H at 1 bohr from a dielectric: finding a lower bound with a short, complete proof

An electron is kept in z > 0 by a hard wall, and is at distance b from a nucleus B of charge 1, fixed on the z axis at z = 1. Its distance from B's mirror image A is a. The medium behind the wall gives each charge an image of −0.2 times that charge. E is the ground-state energy. In atomic units, without the constant Coulomb energy between A and B,
  H = −∇²/2 + V, with V = 1/(5a) − 1/b − 1/(20z).
A large variational calculation gives a computed E, which guides the searches but is not used in the proofs. The task is to prove a lower bound without a basis set, and to find an upper bound.

The configurations are 0 ≤ a − b ≤ 2 ≤ a + b. Let c = (a² + b² − 4)/(2ab), the cosine of the angle between the directions to A and B. Also z = (a² − b²)/4. The lowest state is unique and has no nodes, so it is a function of a and b. With Δ = ∇²,
  |∇a|² = 1, |∇b|² = 1, ∇a·∇b = c, Δa = 2/a, Δb = 2/b.

The local energy of φ = exp(−S) is
  W = Hφ/φ = V + ΔS/2 − |∇S|²/2.
For any state ψ of this form, integration by parts gives ⟨ψ|H − W|ψ⟩ = ∫|∇ψ − ψ∇φ/φ|²/2 ≥ 0, so E ≥ inf W (Barta's inequality). Here S must be finite inside the region. It may have cusps, but no kink across a surface, which would add a delta function to W. To be checked by hand, the proof must be short, so allow at most 35 terms in the numerator of W minus a constant, as one fraction in a and b. Limits are for ε → 0⁺. Proved bounds are rounded outwards, the window comes from the printed bounds, and its percentage is rounded up.

A beam search adds simple terms to S one at a time, within that limit, with constants sized from the variational calculation. At each step it keeps up to three forms of S, judged by their gap to the computed E and the length of the numerator, and in all it tries about 16. The steps below retrace the start of the winning form, and show in hindsight that all but the last fall short of the final bound. Each new term is compared with others that are picked afterwards, from those that do clearly worse, or from the best few of those that are too long for the search.

Start with S = αb + βa + γ ln(a² − b²), for which
  W = (5β + 1)/(5a) + (α − 1)/b − 1/(20z) − 2γa²/(a² − b²)² − 2γb²/(a² − b²)² + 4γabc/(a² − b²)² − (β + 2γa/(a² − b²))²/2 − (α − 2γb/(a² − b²))²/2 − c(α − 2γb/(a² − b²))(β + 2γa/(a² − b²)).
A search over simple configurations finds a few that bound inf W from above.
  At a = 2 + ε, b = ε (at B), εW tends to C₁ = α − 1, which must not be negative.
  At a = 1.5, b = 0.5 (between A and B), W is W₁ = −α²/2 + αβ + 2αγ − β²/2 − 2βγ − 2γ² + 2α + 2β/3 − 2γ − 59/30.
  At a = 6, b = 4 (on the axis), W is W₂ = −α²/2 − αβ − αγ/5 − β²/2 − βγ/5 − γ²/50 + α/4 + β/6 − γ/50 − 17/75.
So inf W ≤ W₁/3 + 2W₂/3 + 89C₁/270 = −α²/2 − αβ/3 + 8αγ/15 − β²/2 − 4βγ/5 − 17γ²/25 + 157α/135 + β/3 − 17γ/25 − 767/675 = −3713/8100 − (135α + 45β − 72γ − 157)²/36450 − (180β + 198γ + 11)²/72900. Whatever the coefficients, that is at most −0.45.

Some candidates for a term δf, with all the coefficients optimized (computed):
  f | terms in the numerator | best δ | inf W
  ln(a) | 27 | 0.72 | −0.420
  ln(a + b) | 25 | 0.72 | −0.306
  b²/(3 + b) | 51 | −0.62 | −0.415
The winning form has f = ln(a + b), for which Δf = 2/(a(a + b)) + 2/(b(a + b)) − 2(1 + c)/(a + b)², so that S = αb + βa + γ ln(a² − b²) + δ ln(a + b).
The winning form has one more term, a² − b², which raises inf W to about −0.299 (computed). But no short proof is found beyond this step, so stop here.
This step's optimum has α ≈ 0.640, β ≈ 0.103, γ ≈ −0.759 and δ ≈ 0.721. To leave room to round the coefficients, aim for E ≥ −0.31. No short proof of that is found, so settle for E ≥ −0.32. The best bound proved along the way is E ≥ −0.31, with S = 13b/20 + a/10 − 3 ln(a² − b²)/4 + 7 ln(a + b)/10, but its proof is not short enough to check by hand.

Round the coefficients to fractions one at a time, optimizing the rest again. Repeat with larger denominators, and keep the shortest proof found. With S = 5b/8 + a/8 − 19 ln(a² − b²)/24 + 3 ln(a + b)/4,
  ∂S/∂a = 1/8 + 3/(4(a + b)) − 19a/(12(a² − b²)) = −(20a + 18b − 3a² + 3b²)/(24(a² − b²))
  ∂S/∂b = 5/8 + 3/(4(a + b)) + 19b/(12(a² − b²)) = (18a + 20b + 15a² − 15b²)/(24(a² − b²))
  ΔS = 1/(4a) + 5/(4b) + 3/(2a(a + b)) + 3/(2b(a + b)) − 3(1 + c)/(2(a + b)²) + 19a²/(6(a² − b²)²) + 19b²/(6(a² − b²)²) − 19abc/(3(a² − b²)²)
Multiply W + 0.32 by D = 28800ab(a² − b²)², which is positive, one part at a time:
  D(V + 0.32) = −5760a³b + 5760ab³ − 28800a⁵ + 5760a⁴b + 57600a³b² − 11520a²b³ − 28800ab⁴ + 5760b⁵ + 9216a⁵b − 18432a³b³ + 9216ab⁵
  DΔS/2 = 43200a² + 96000ab + 43200b² + 10800a⁴ − 21600a²b² + 10800b⁴ + 18000a⁵ + 3600a⁴b − 36000a³b² − 7200a²b³ + 18000ab⁴ + 3600b⁵
  D|∇S|²/2 = 25ab(20a + 18b − 3a² + 3b²)² − 25(18a + 20b + 15a² − 15b²)(20a + 18b − 3a² + 3b²)(−4 + a² + b²) + 25ab(18a + 20b + 15a² − 15b²)²
    = 36000a² + 72400ab + 36000b² + 24600a³ + 21000a²b − 24600ab² − 21000b³ − 13500a⁴ + 27000a²b² − 13500b⁴ − 6150a⁵ + 5250a⁴b + 12300a³b² − 10500a²b³ − 6150ab⁴ + 5250b⁵ + 1125a⁶ + 5850a⁵b − 1125a⁴b² − 11700a³b³ − 1125a²b⁴ + 5850ab⁵ + 1125b⁶
  N = D(W + 0.32) = 7200a² + 23600ab + 7200b² − 24600a³ − 21000a²b + 24600ab² + 21000b³ + 24300a⁴ − 5760a³b − 48600a²b² + 5760ab³ + 24300b⁴ − 4650a⁵ + 4110a⁴b + 9300a³b² − 8220a²b³ − 4650ab⁴ + 4110b⁵ − 1125a⁶ + 3366a⁵b + 1125a⁴b² − 6732a³b³ + 1125a²b⁴ + 3366ab⁵ − 1125b⁶
Put a = 1 + v + w and b = 1 − v + w, with 0 ≤ v ≤ 1 and w ≥ 0. Then
  N = 38000 − 205440v + 76000w + 374416v² − 433920vw + 38000w² − 117120v³ + 808704v²w − 251520vw² − 89856v⁴ − 257280v³w + 470016v²w² − 23040vw³ − 179712v⁴w − 140160v³w² + 62784v²w³ − 89856v⁴w² + 17856v²w⁴
    = 50(1 − 3v)²(1 − v)(381 + 800w + 420w²) + 5(1 − 3v)²(1 − v²)(1959 + 3740w + 1164w²) + (1 − v)(1480 + 3978w + 2985w²)(3 − 3v − 2vw)²/3 + w(2 − 5vw)²(2683 + 1110w)/2 + (1 − v²)(4715 + 1701v² + 11412v²w + 37476v²w²) + 2vw + 5w² + 50v²w + 7vw² + 8374v³w + 30953v²w²/3 + 122281v³w²/3 + 125v²w³/2 + 17244v³w³ + v²w⁴ + 3980v³w⁴
In the final forms, every term is a product of squares and of factors that are nonnegative in the allowed ranges, so W ≥ −0.32 everywhere, and E ≥ −0.32.

For an upper bound, try ψ = P exp(−S), with S = α(a + b) and P equal to (a² − b²) times a polynomial. With the parameters optimized (computed), a constant polynomial gives −0.2643.
For one more term in it, 13 candidates are tried. The best, and a few of those that do clearly worse, would give:
  b³: −0.2681
  a⁴: −0.2739
  a²: −0.2693
  b²: −0.2656
Keep a⁴.

Take S = 3(a + b)/4 and P = (201 + a⁴)(a² − b²). By the variational principle E ≤ ⟨WP² + |∇P|²/2⟩/⟨P²⟩, where ⟨X⟩ is the mean of X with weight exp(−2S). Here
  W = V + ΔS/2 − |∇S|²/2 = 19/(20a) − 1/(4b) − 1/(20z) − 9(1 + c)/16
  P² = 40401a⁴ − 80802a²b² + 40401b⁴ + 402a⁸ − 804a⁶b² + 402a⁴b⁴ + a¹² − 2a¹⁰b² + a⁸b⁴
  |∇P|²/2 = 80802a² + 80802b² − 161604abc + 2412a⁶ − 804a⁴b² − 3216a⁵bc + 1608a³b³c + 18a¹⁰ − 22a⁸b² + 8a⁶b⁴ − 12a⁹bc + 8a⁷b³c
Put a = λ + μ and b = λ − μ. The volume element is proportional to λ² − μ², with μ from 0 to 1 and λ from 1 to ∞. Every integrand is then a polynomial times exp(−kλ), and the integrals Aₙ of λⁿ exp(−kλ) obey Aₙ = A₀ + nAₙ₋₁/k.
With the exact means, ⟨P²⟩ ≈ 1192000 and ⟨WP² + |∇P|²/2⟩ ≈ −325700, which proves E ≤ −0.2732.

Together, −0.32 ≤ E ≤ −0.2732, a window of 0.0468. The continuum starts at −0.00125, so the state is bound, and the window is at most 18% of its binding energy.